Thermal magnetization of the spin-½ anisotropic XY ferromagnet in a field on the simple cubic lattice at T = 16

The infinite simple cubic lattice has a site at each integer (x,y,z). Bonds join sites that differ by (1,0,0), (0,1,0) or (0,0,1). Each site has Pauli matrices X, Y, Z, and H is the sum of −2 XᵢXⱼ − YᵢYⱼ over bonds and −3 Zᵢ over sites. Bound ⟨Z₁⟩, where spin 1 is on the site at (0,0,0), in any equilibrium state at temperature T = 16 that has all of H's symmetries.

Bounds are rounded outwards (lower ones down, upper ones up), unless marked "about". Gaps come from the printed numbers.

In equilibrium no local operator a can lower the free energy, which gives the energy–entropy balance ⟨a†[H,a]⟩/T ≥ ⟨a†a⟩ ln(⟨a†a⟩/⟨aa†⟩). The right side is convex, and so at least its tangent (1 + t)⟨a†a⟩ − c⟨aa†⟩ whenever c ≥ eᵗ.

Number the nearby sites 2 = (1,0,0), 3 = (−1,0,0), 4 = (0,1,0), 5 = (0,−1,0), 6 = (0,0,1), 7 = (0,0,−1), 8 = (2,0,0), 9 = (1,1,0), 10 = (1,−1,0), 11 = (1,0,1), 12 = (1,0,−1). Then [H, X₁] = 2iZ₁Y₂ + 2iZ₁Y₃ + 2iZ₁Y₄ + 2iZ₁Y₅ + 2iZ₁Y₆ + 2iZ₁Y₇ − 6iY₁ and [H, Z₁] = 4iY₁X₂ + 4iY₁X₃ − 2iX₁Y₂ − 2iX₁Y₃ + 4iY₁X₄ + 4iY₁X₅ − 2iX₁Y₄ − 2iX₁Y₅ + 4iY₁X₆ + 4iY₁X₇ − 2iX₁Y₆ − 2iX₁Y₇, and so on. Symmetry, with complex conjugation, reduces the averages needed below to m₁ = ⟨Z₁⟩, m₂ = ⟨X₁X₂⟩, m₃ = ⟨Y₁Y₂⟩, m₄ = ⟨Z₁Z₂⟩, m₅ = ⟨Z₁Y₂Y₃⟩, m₆ = ⟨Z₁Y₂Y₄⟩, m₇ = ⟨Z₁X₂X₃⟩, m₈ = ⟨Z₁X₂X₄⟩, m₉ = ⟨X₂X₃⟩, m₁₀ = ⟨X₂X₄⟩, m₁₁ = ⟨Y₂Y₃⟩ and m₁₂ = ⟨Y₂Y₄⟩. Each inequality is scaled to whole numbers.

For a lower bound:
a = X₂ + iY₂ + X₁ + iY₁ has ⟨a†a⟩ = 4 − 4m₁ + 2m₂ + 2m₃, ⟨aa†⟩ = 4 + 4m₁ + 2m₂ + 2m₃ and ⟨a†[H,a]⟩ = −24 + 36m₁ + 36m₂ + 12m₃ − 12m₄ + 4m₅ + 16m₆ + 8m₇ + 32m₈, and with t = 1/8, c = 17/15 gives −88 + 677m₁ + 136m₂ + 46m₃ − 45m₄ + 15m₅ + 60m₆ + 30m₇ + 120m₈ ≥ 0.
a = X₂ + iY₂ − X₁ − iY₁ has ⟨a†a⟩ = 4 − 4m₁ − 2m₂ − 2m₃, ⟨aa†⟩ = 4 + 4m₁ − 2m₂ − 2m₃ and ⟨a†[H,a]⟩ = −24 + 12m₁ + 60m₂ + 36m₃ + 12m₄ − 4m₅ − 16m₆ − 8m₇ − 32m₈, and with t = 1/8, c = 17/15 gives −88 + 587m₁ + 224m₂ + 134m₃ + 45m₄ − 15m₅ − 60m₆ − 30m₇ − 120m₈ ≥ 0.
a = X₂ + iY₂ + X₁Z₂ has ⟨a†a⟩ = 3 − 2m₁ + 2m₂, ⟨aa†⟩ = 3 + 2m₁ − 2m₂ and ⟨a†[H,a]⟩ = −4 + 12m₁ + 42m₂ + 26m₃ + 2m₅ + 8m₆ − 4m₇ − 16m₈ + 8m₉ + 32m₁₀, and with t = 1/2, c = 5/3 gives 6 + 170m₁ − 89m₂ + 39m₃ + 3m₅ + 12m₆ − 6m₇ − 24m₈ + 12m₉ + 48m₁₀ ≥ 0.
a = Z₂ + iX₁Y₂ − iY₁X₂ − Z₁ has ⟨a†a⟩ = 4 + 4m₂ + 4m₃ − 4m₄, ⟨aa†⟩ = 4 − 4m₂ − 4m₃ − 4m₄ and ⟨a†[H,a]⟩ = 24 + 104m₂ + 64m₃ − 24m₄ + 16m₉ + 64m₁₀ + 8m₁₁ + 32m₁₂, and with t = 3/2, c = 9/2 gives 19 − 43m₂ − 48m₃ − 19m₄ + 2m₉ + 8m₁₀ + m₁₁ + 4m₁₂ ≥ 0.
Stationarity, ⟨[H, X₁Y₂]⟩ = 0, gives m₁ − 3m₂ + 3m₃ − m₅ − 4m₆ + 2m₇ + 8m₈ = 0.
Added with weights 2, 2, 3, 10, 8, these make −144 + 3046m₁ − m₂ + 21m₃ − 190m₄ + m₅ + 4m₆ − 2m₇ − 8m₈ + 56m₉ + 224m₁₀ + 10m₁₁ + 40m₁₂ ≥ 0. As no m exceeds 1 in size, m₁ ≥ −413/3046, about −0.136.

For an upper bound:
a = X₂ − iY₂ has ⟨a†a⟩ = 2 + 2m₁, ⟨aa†⟩ = 2 − 2m₁ and ⟨a†[H,a]⟩ = 12 + 12m₁ + 24m₂ + 12m₃, and with t = 1, c = 11/4 gives 9 − 35m₁ + 6m₂ + 3m₃ ≥ 0.
The positive operator (1 − X₁X₃)(1 − Y₁Y₃) gives 1 − m₂ − m₃ − m₄ ≥ 0.
The positive operator (1 − Z₃)(1 − Z₁) gives 1 − 2m₁ + m₄ ≥ 0.
Added with weights 1, 3, 3, these make 15 − 41m₁ + 3m₂ ≥ 0. As no m exceeds 1 in size, m₁ ≤ 18/41, about 0.439.

Imposing this for every a on k connected sites, at 12 equally spaced t up to ±0.6875, with stationarity and positive density matrices on k + 1 sites, is a semidefinite program. Gaps are relative to the last interval's midpoint, 0.175.
k | shapes of k sites | unknown averages | m₁ ≥ | m₁ ≤ | gap | time
1 | 1 | 4 | −0.180 | 0.403 | 333% | 0.09 s
2 | 1 | 20 | 0.086 | 0.259 | 99% | 0.2 s
3 | 2 | 164 | 0.112 | 0.237 | 71% | 6 s

At k = 3, the range is [−0.996, 0.996] without the balance inequalities, [0.106, 0.446] with only the negative t, [0.109, 0.237] with only the positive t, and [0.109, 0.247] with four t up to ±0.5625. Leaving out stationarity gives [0.111, 0.239]. At other temperatures, with the t spaced to suit, it is [0.043, 0.050] at T = 64, [0.079, 0.106] at T = 32, [0.041, 0.479] at T = 8 and [−0.032, 0.699] at T = 4.